Building Bazley's bound for ¹A₁′, ³E′ and ¹E′ in H₆⁴⁺ (triangle with its midpoints, R = 1.25 bohr)

Two electrons move in the continuum around fixed nuclei: H(1), H(2) and H(3) form an equilateral triangle of side 2R, and H(4), H(5) and H(6) are the midpoints of the sides opposite them, in that order, where R = 1.25. In atomic units Ĥ = h₁ + h₂ + 1/r₁₂, with h = −∇²/2 − 1/r_H(1) − 1/r_H(2) − 1/r_H(3) − 1/r_H(4) − 1/r_H(5) − 1/r_H(6). Energies omit the nuclear repulsion, 9·1/1.25 + 3·1/2.165 + 3·1/2.5 ≈ 9.786. The point group is D3h, with H(1) at (1.44, 0, 0) and H(4) at (−0.72, 0, 0) and the others placed by symmetry. In each of the sectors ¹A₁′ (totally symmetric), ³E′ (transforming like x) and ¹E′, the levels are E₀ ≤ E₁ ≤ …, with each multiplet counted once. Which configurations carry the lower bound on E₀?

Bounds are rounded outwards (lower ones down, upper ones up). Gaps and percentages come from the printed numbers.

The states of h below −0.9 are counted by the eigenvalues above 1 of its Birman–Schwinger kernel. Expanding that in 1224 Sturmians, with a bound on the rest, shows that eigenvalue number 29 is at most 0.962, so there are only 28: 6×a₁′ + 6×e′ + 3×a₂″ + 3×e″ + a₂′. Gaussian orbitals |i⟩ approximate those, and 3×a₁′ + 2×e′ + e″ more, marked °, allow for correlation. Bounds on their residuals prove h ≥ Σ eᵢ|i⟩⟨i| − 0.9(1 − P), where P projects on all 37. These are the main ones used below, with their radius about the centre of charge, their mean inverse distance from each kind of centre (which shows where they sit) and their e:

orbital | √⟨r²⟩ | ⟨1/r_H(1)⟩ | ⟨1/r_H(4)⟩ | e
1a₁′ | 1.05 | 0.71 | 1.12 | −4.343
1e′ | 1.46 | 0.75 | 0.86 | −3.195
1a₂″ | 1.66 | 0.54 | 0.69 | −2.473
2a₁′ | 2.07 | 0.61 | 0.65 | −2.227
2e′ | 1.9 | 0.64 | 0.68 | −2.090
3a₁′ | 2.4 | 0.47 | 0.49 | −1.696
3e′ | 2.9 | 0.42 | 0.48 | −1.570
5a₁′ | 3.7 | 0.34 | 0.38 | −1.178
4e′ | 3.8 | 0.35 | 0.36 | −1.132
6e′ | 4.9 | 0.26 | 0.29 | −0.936
8a₁′° | 2.7 | 0.52 | 0.72 | −0.552
7e′° | 2.9 | 0.62 | 0.73 | −0.487
8e′° | 2.9 | 0.59 | 0.78 | −0.323

Without repulsion a configuration has its bare energy, the sum of its e. A state with an electron outside P is only known to lie above −4.343 − 0.9 = −5.243, a ceiling on every bound from these orbitals. Bazley's projection restores part of the repulsion: by Cauchy–Schwarz, 1/r₁₂ is at least the operator that is (Q r₁₂ Q)⁻¹ on a set Q of configurations and 0 elsewhere, so that replacement lowers every level. A bound is set either by an eigenvalue of the matrix inside Q or by something left outside. Q starts from the lowest configuration. Each later step adds the lowest one outside if that holds the bound down, and otherwise the one that gains most at that step. The first few give a certificate: with their bare energies D on a diagonal and a rounded matrix M ≥ Q r₁₂ Q, completing squares in D + M⁻¹ − x leaves as many negative ones as there are eigenvalues below x. That is done with the exact M⁻¹ and shown rounded, without terms under 0.0005, and rounding M and x can leave it a little below the table's row for the same configurations. The conclusions use each table's last row, and not these short certificates.

¹A₁′ has 9·10/2 (a₁′⊗a₁′) + 8·9/2 (e′⊗e′) + 3·4/2 (a₂″⊗a₂″) + 4·5/2 (e″⊗e″) + 1·2/2 (a₂′⊗a₂′) = 98 configurations. From above, 128 correlated Gaussians give −7.8187, which leaves 0.8673 to recover from bare (1a₁′)².

added to Q | its bare energy | bound set by | E₀ ≥ | recovered
(1a₁′)² | −4.343 − 4.343 = −8.686 | Q's matrix | −7.954 | 84.4%
1a₁′ 2a₁′ | −4.343 − 2.227 = −6.570 | Q's matrix | −7.924 | 87.9%
(1e′)² | −3.195 − 3.195 = −6.390 | Q's matrix | −7.902 | 90.4%
1e′ 3e′ | −3.195 − 1.570 = −4.765 | Q's matrix | −7.896 | 91.1%
(1a₂″)² | −2.473 − 2.473 = −4.946 | Q's matrix | −7.892 | 91.5%
1a₁′ 8a₁′° | −4.343 − 0.552 = −4.895 | Q's matrix | −7.888 | 92.0%
1a₁′ 5a₁′ | −4.343 − 1.178 = −5.521 | Q's matrix | −7.883 | 92.6%
all 98 |  | Q's matrix | −7.853 | 96.0%

For the first three, with x = −7.902:

rows of M | rows of M⁻¹, to four decimals | diagonal of D + M⁻¹ − x
1.365  −0.385  0.358 | 0.8018  0.1233  −0.1314 | 0.0178
−0.385  2.092  −0.386 | 0.1233  0.5164  0.0851 | 1.8484
0.358  −0.386  1.823 | −0.1314  0.0851  0.5924 | 2.1044

The quadratic form is about 2.104(v₃ − 0.062v₁ + 0.040v₂)² + 1.845(v₂ + 0.070v₁)² + 0.0007v₁². Outside Q nothing is below 1a₁′ 3a₁′ at −6.039, so E₀ ≥ −7.902.

³E′ has 9·8 (a₁′⊗e′) + 8·7/2 (e′⊗e′) + 8·1 (e′⊗a₂′) + 3·4 (a₂″⊗e″) + 4·3/2 (e″⊗e″) = 126 configurations. From above, 128 correlated Gaussians give −6.9615, which leaves 0.5765 to recover from bare 1a₁′ 1e′.

added to Q | its bare energy | bound set by | E₀ ≥ | recovered
1a₁′ 1e′ | −4.343 − 3.195 = −7.538 | Q's matrix | −7.017 | 90.4%
1e′ 2a₁′ | −3.195 − 2.227 = −5.422 | Q's matrix | −7.002 | 93.0%
1e′ 2e′ | −3.195 − 2.090 = −5.285 | Q's matrix | −6.995 | 94.2%
1a₁′ 3e′ | −4.343 − 1.570 = −5.913 | Q's matrix | −6.990 | 95.1%
1a₁′ 8e′° | −4.343 − 0.323 = −4.666 | Q's matrix | −6.989 | 95.2%
1a₁′ 6e′ | −4.343 − 0.936 = −5.279 | Q's matrix | −6.986 | 95.8%
2a₁′ 3e′ | −2.227 − 1.570 = −3.797 | Q's matrix | −6.985 | 95.9%
all 126 |  | Q's matrix | −6.970 | 98.5%

For the first three, with x = −6.996:

rows of M | rows of M⁻¹, to four decimals | diagonal of D + M⁻¹ − x
1.919  −0.410  −0.279 | 0.5482  0.0852  0.0615 | 0.0062
−0.410  2.510  0.178 | 0.0852  0.4139  −0.0223 | 1.9879
−0.279  0.178  2.242 | 0.0615  −0.0223  0.4554 | 2.1664

The quadratic form is about 2.166(v₃ + 0.028v₁ − 0.010v₂)² + 1.988(v₂ + 0.043v₁)² + 0.0008v₁². Outside Q nothing is below 1a₁′ 2e′ at −6.433, so E₀ ≥ −6.996, against the table's −6.995.

¹E′ has 9·8 (a₁′⊗e′) + 8·9/2 (e′⊗e′) + 8·1 (e′⊗a₂′) + 3·4 (a₂″⊗e″) + 4·5/2 (e″⊗e″) = 138 configurations. From above, 128 correlated Gaussians give −6.7035, which leaves 0.8345 to recover from bare 1a₁′ 1e′.

added to Q | its bare energy | bound set by | E₀ ≥ | recovered
1a₁′ 1e′ | −4.343 − 3.195 = −7.538 | Q's matrix | −6.830 | 84.8%
1e′ 2e′ | −3.195 − 2.090 = −5.285 | Q's matrix | −6.810 | 87.2%
1a₁′ 3e′ | −4.343 − 1.570 = −5.913 | Q's matrix | −6.793 | 89.3%
1a₁′ 8e′° | −4.343 − 0.323 = −4.666 | Q's matrix | −6.787 | 90.0%
1a₁′ 6e′ | −4.343 − 0.936 = −5.279 | Q's matrix | −6.778 | 91.1%
1e′ 7e′° | −3.195 − 0.487 = −3.682 | Q's matrix | −6.774 | 91.6%
1e′ 4e′ | −3.195 − 1.132 = −4.327 | Q's matrix | −6.770 | 92.0%
all 138 |  | Q's matrix | −6.742 | 95.4%

For the first three, with x = −6.794:

rows of M | rows of M⁻¹, to four decimals | diagonal of D + M⁻¹ − x
1.413  −0.331  −0.376 | 0.7573  0.1067  0.0924 | 0.0133
−0.331  2.200  0.173 | 0.1067  0.4717  −0.0144 | 1.9807
−0.376  0.173  2.881 | 0.0924  −0.0144  0.3600 | 1.2410

The quadratic form is about 1.981(v₂ + 0.054v₁ − 0.007v₃)² + 1.241(v₃ + 0.075v₁)² + 0.0006v₁². Outside Q nothing is below 1a₁′ 2e′ at −6.433, so E₀ ≥ −6.794, against the table's −6.793.

Taking out of the full Q every configuration with an orbital of one symmetry lowers the bounds by:

orbitals | ¹A₁′ | ³E′ | ¹E′
a₁′ | 0.833 (to bare (1a₁′)²) | 0.568 (to bare 1a₁′ 1e′) | 0.796 (to bare 1a₁′ 1e′)
e′ | 0.045 | 0.568 (to bare 1a₁′ 1e′) | 0.796 (to bare 1a₁′ 1e′)
a₂″ | 0.006 | 0.002 | 0.007
e″ | 0.002 | 0.002 | 0.007
a₂′ | under 0.001 | under 0.001 | under 0.001

The full bounds took 41 s. In the vector that attains each (uncertified), the slack comes from the projected repulsion and from replacing h by e. Those two parts reach from the unrounded bound up to that vector's own true energy, and so need not add up to the gap to the Gaussians' upper bound. That gap is also given relative to the ionization energy (the ion's ground energy, from a separate trial function, less this level's upper bound: −4.342 + 7.818 = 3.476 for ¹A₁′, −4.342 + 6.961 = 2.619 for ³E′, −4.342 + 6.703 = 2.361 for ¹E′).

sector | leading weights | true − projected repulsion | ⟨h₁ + h₂⟩ − bare | gap
¹A₁′ | (1a₁′)² 0.980, 1a₁′ 2a₁′ 0.0095, (1e′)² 0.0075 | 0.8253 − 0.7856 = 0.0397 | 0.0018 | 0.0343 (0.99%)
³E′ | 1a₁′ 1e′ 0.992, 1e′ 2a₁′ 0.0028, 1a₁′ 3e′ 0.0023 | 0.5593 − 0.5523 = 0.0070 | 0.0015 | 0.0085 (0.32%)
¹E′ | 1a₁′ 1e′ 0.970, 1a₁′ 3e′ 0.012, 1e′ 2e′ 0.0049 | 0.7895 − 0.7440 = 0.0455 | 0.0023 | 0.0385 (1.6%)